Choosing moments to bound the energy of a six-site cluster with six bonds in the attractive Hubbard model

The six sites have one orbital each, and the six bonds are 1–2–3–4–5, 1–5 and 2–6. The Hamiltonian is H = −t Σ hᵢⱼ + U Σ nᵢ↑nᵢ↓, where hᵢⱼ = Σσ (c†ᵢσ cⱼσ + h.c.) hops along a bond. Here t = 1 and U = −2, so energies are in units of t.

E₀ is the lowest energy of this finite lattice model with six electrons. Which of nine families of constraints raise a lower bound on it most cheaply?

Bounds are rounded outwards (lower ones down, upper ones up). Unless stated otherwise, gaps and percentages come from the printed numbers.

The one-electron levels are −2.115, −1, −0.618, 0.254, 1.618 and 1.861, so six free electrons close a shell below a gap of 0.872, at a total of −7.47. With the interaction, the best determinant found gives E₀ ≤ −10.6475, and a Lanczos vector of spin 0 over 400 determinants gives E₀ ≤ −11.0237. Their difference, 0.3762, serves as the correlation energy.

A ground state makes the matrix ⟨A†B⟩ positive semidefinite for A, B in any list of operators, and has ⟨A†(Σnᵢ − 6)⟩ = 0, so the least ⟨H⟩ under these conditions is a lower bound. The first list has 1, cᵢσ, nᵢ, nᵢ↑nᵢ↓, cᵢ↑cᵢ↓, the spins Sᵢ and their adjoints. Averaging over spin rotations and the symmetry (1↔3, 4↔5) leaves 69 unknown moments, and the bound is −13.4659, which up to rounding is the free value plus U for three pairs. No state has the optimal moments found. They make site 2 empty, single and double with probabilities p₀ = 0.477, p₁ = 0.000 and p₂ = 0.523, for which Cauchy–Schwarz limits √(⟨h₁₂⟩² + ⟨h₂₃⟩² + ⟨h₂₆⟩²) to √(8p₁)(√p₀ + √p₂) = 0.00, yet they have √(0.898² + 0.898² + 1.517²) = 1.98.

At site 2 the equations of motion are
  [c₂↑, H] = −c₁↑ − c₃↑ − c₆↑ − 2n₂↓c₂↑,
  [n₂↓c₂↑, H] = −2n₂↓c₂↑ − (n₂↓c₁↑ − S⁻₂c₁↓ + c†₁↓c₂↑c₂↓) − (n₂↓c₃↑ − S⁻₂c₃↓ + c†₃↓c₂↑c₂↓) − (n₂↓c₆↑ − S⁻₂c₆↓ + c†₆↓c₂↑c₂↓).
They suggest some of these nine candidates, each taken together with adjoints, spin-rotated images and i ↔ j:
- Hubbard operators: nᵢ↓cᵢ↑ on the 6 sites
- singlet pairs: cᵢ↑cⱼ↓ − cᵢ↓cⱼ↑ on the 6 bonds
- triplet pairs: cᵢ↑cⱼ↑ on the 6 bonds
- charge-dressed electrons: nᵢcⱼ↑ on the 6 bonds
- pair-dressed holes: c†ⱼ↓cᵢ↑cᵢ↓ on the 6 bonds
- spin-3/2 operators: S⁺ᵢcⱼ↓ on the 6 bonds
- spin-dressed Hubbard operators: Sᶻᵢ(nⱼ↓ − ½)cⱼ↑ + S⁻ᵢ(nⱼ↑ − ½)cⱼ↓ on the 6 bonds
- distant pair dressings: c†ₖ↓cᵢ↑cᵢ↓ on the 7 pairs i, k two bonds apart
- two-site density matrices: ρ ⪰ 0 on the 6 bonds

Each round tries every candidate left. The table gives the share of the remaining gap that it closes, and in brackets the moments that it adds. Of those that close at least 2% and a third of the round's largest share, the best per added moment is kept. A row ends when its family is kept. We stop after six rounds. Figures for sets whose bounds aren't printed use unrounded values.

candidate | round 1 | round 2 | round 3 | round 4 | round 5 | round 6
Hubbard operators | 90% (25) | 83% (14)
singlet pairs | 0% (29) | 16% (22) | 0% (22) | 0% (22) | 1% (15) | 0% (10)
triplet pairs | 0% (8) | 0.1% (8) | 0% (8) | 0% (8) | 0% (8) | 0% (8)
charge-dressed electrons | 0% (64) | 20% (53) | 37% (77)
pair-dressed holes | 0% (57) | 30% (50) | 20% (74) | 51% (112)
spin-3/2 operators | 0% (51) | 6% (43) | 0% (43) | 0% (39) | 0% (39) | 0% (39)
spin-dressed Hubbard operators | 15% (78) | 54% (67) | 22% (77) | 12% (130) | 4% (169) | 6% (213)
distant pair dressings | 0% (72) | 11% (72) | 17% (93) | 29% (147) | 44% (154)
two-site density matrices | 43% (11)

round | added | moments | largest block | seconds for the kept set | E₀ ≥ | gap/correlation energy
1 | two-site density matrices | 80 | 8 | 0.05 | −12.4057 | 367%
2 | Hubbard operators | 94 | 8 | 0.05 | −11.2634 | 64%
3 | charge-dressed electrons | 171 | 15 | 0.1 | −11.1750 | 40%
4 | pair-dressed holes | 283 | 22 | 0.2 | −11.0978 | 20%
5 | distant pair dressings | 437 | 29 | 0.4 | −11.0653 | 11%
6 | spin-dressed Hubbard operators | 650 | 36 | 0.6 | −11.0629 | 10%

The pair-dressed holes work together with the two-site density matrices: they raise the bound by under 0.001 in round 1, but by 0.408 in round 2. Once the Hubbard operators are in, the gain from spin-dressed Hubbard operators falls from 0.740 to 0.052. Leaving one family out of the final set multiplies its gap by 1.00 (two-site density matrices), 13 (Hubbard operators), 2.4 (charge-dressed electrons), 2.4 (pair-dressed holes), 1.82 (distant pair dressings) and 1.06 (spin-dressed Hubbard operators).

Here are some uncertified moments of the optima found, beside the symmetry-averaged trial state's.

moment | round 1 | round 2 | round 6 | trial state
⟨n₁⟩ | 1.131 | 1.054 | 1.088 | 1.086
⟨n₂⟩ | 1.094 | 1.080 | 1.127 | 1.147
⟨n₄⟩ | 1.042 | 1.056 | 1.098 | 1.107
⟨n₆⟩ | 0.561 | 0.699 | 0.499 | 0.468
⟨n₁↑n₁↓⟩ | 0.492 | 0.395 | 0.379 | 0.372
⟨n₂↑n₂↓⟩ | 0.470 | 0.367 | 0.379 | 0.385
⟨n₄↑n₄↓⟩ | 0.447 | 0.383 | 0.381 | 0.379
⟨n₆↑n₆↓⟩ | 0.203 | 0.259 | 0.138 | 0.118
⟨h₁₂⟩ | 1.076 | 0.939 | 0.931 | 0.924
⟨h₁₅⟩ | 1.325 | 1.320 | 1.404 | 1.421
⟨h₂₆⟩ | 1.261 | 1.290 | 1.278 | 1.288
⟨h₄₅⟩ | 1.243 | 1.094 | 1.041 | 1.035

The mean occupations per one-electron orbital, each rounded on its own, are:

level | round 1 | round 2 | round 6 | trial state
−2.115 | 1.983 | 1.971 | 1.964 | 1.961
−1.000 | 1.985 | 1.872 | 1.890 | 1.903
−0.618 | 1.931 | 1.737 | 1.891 | 1.910
0.254 | 0.073 | 0.348 | 0.148 | 0.117
1.618 | 0.009 | 0.042 | 0.059 | 0.060
1.861 | 0.018 | 0.031 | 0.048 | 0.049

With the multipliers checked in interval arithmetic, the families kept give −11.0629 ≤ E₀ ≤ −11.0237. For other values of U, here is the bracket with the first list and Hubbard operators, and the share of it that one more family closes.

U | −8 | 1 | 2 | 4 | 8 | 16
E₀ ≤ | −25.959 | −6.049 | −4.897 | −3.327 | −1.894 | −0.985
E₀ ≥ | −26.561 | −6.151 | −5.228 | −3.967 | −2.561 | −1.430
singlet pairs | 0% | 0% | 0% | 0% | 0% | 0%
triplet pairs | 0% | 0% | 0% | 0% | 0% | 0%
charge-dressed electrons | 37% | 34% | 24% | 20% | 19% | 16%
pair-dressed holes | 27% | 16% | 10% | 8% | 6% | 3%
spin-3/2 operators | 0% | 0% | 0% | 0% | 0% | 0%
spin-dressed Hubbard operators | 14% | 17% | 18% | 29% | 54% | 70%
distant pair dressings | 6% | 14% | 7% | 3% | 1% | 0.1%
two-site density matrices | 0% | 0% | 0.1% | 0% | 0% | 0%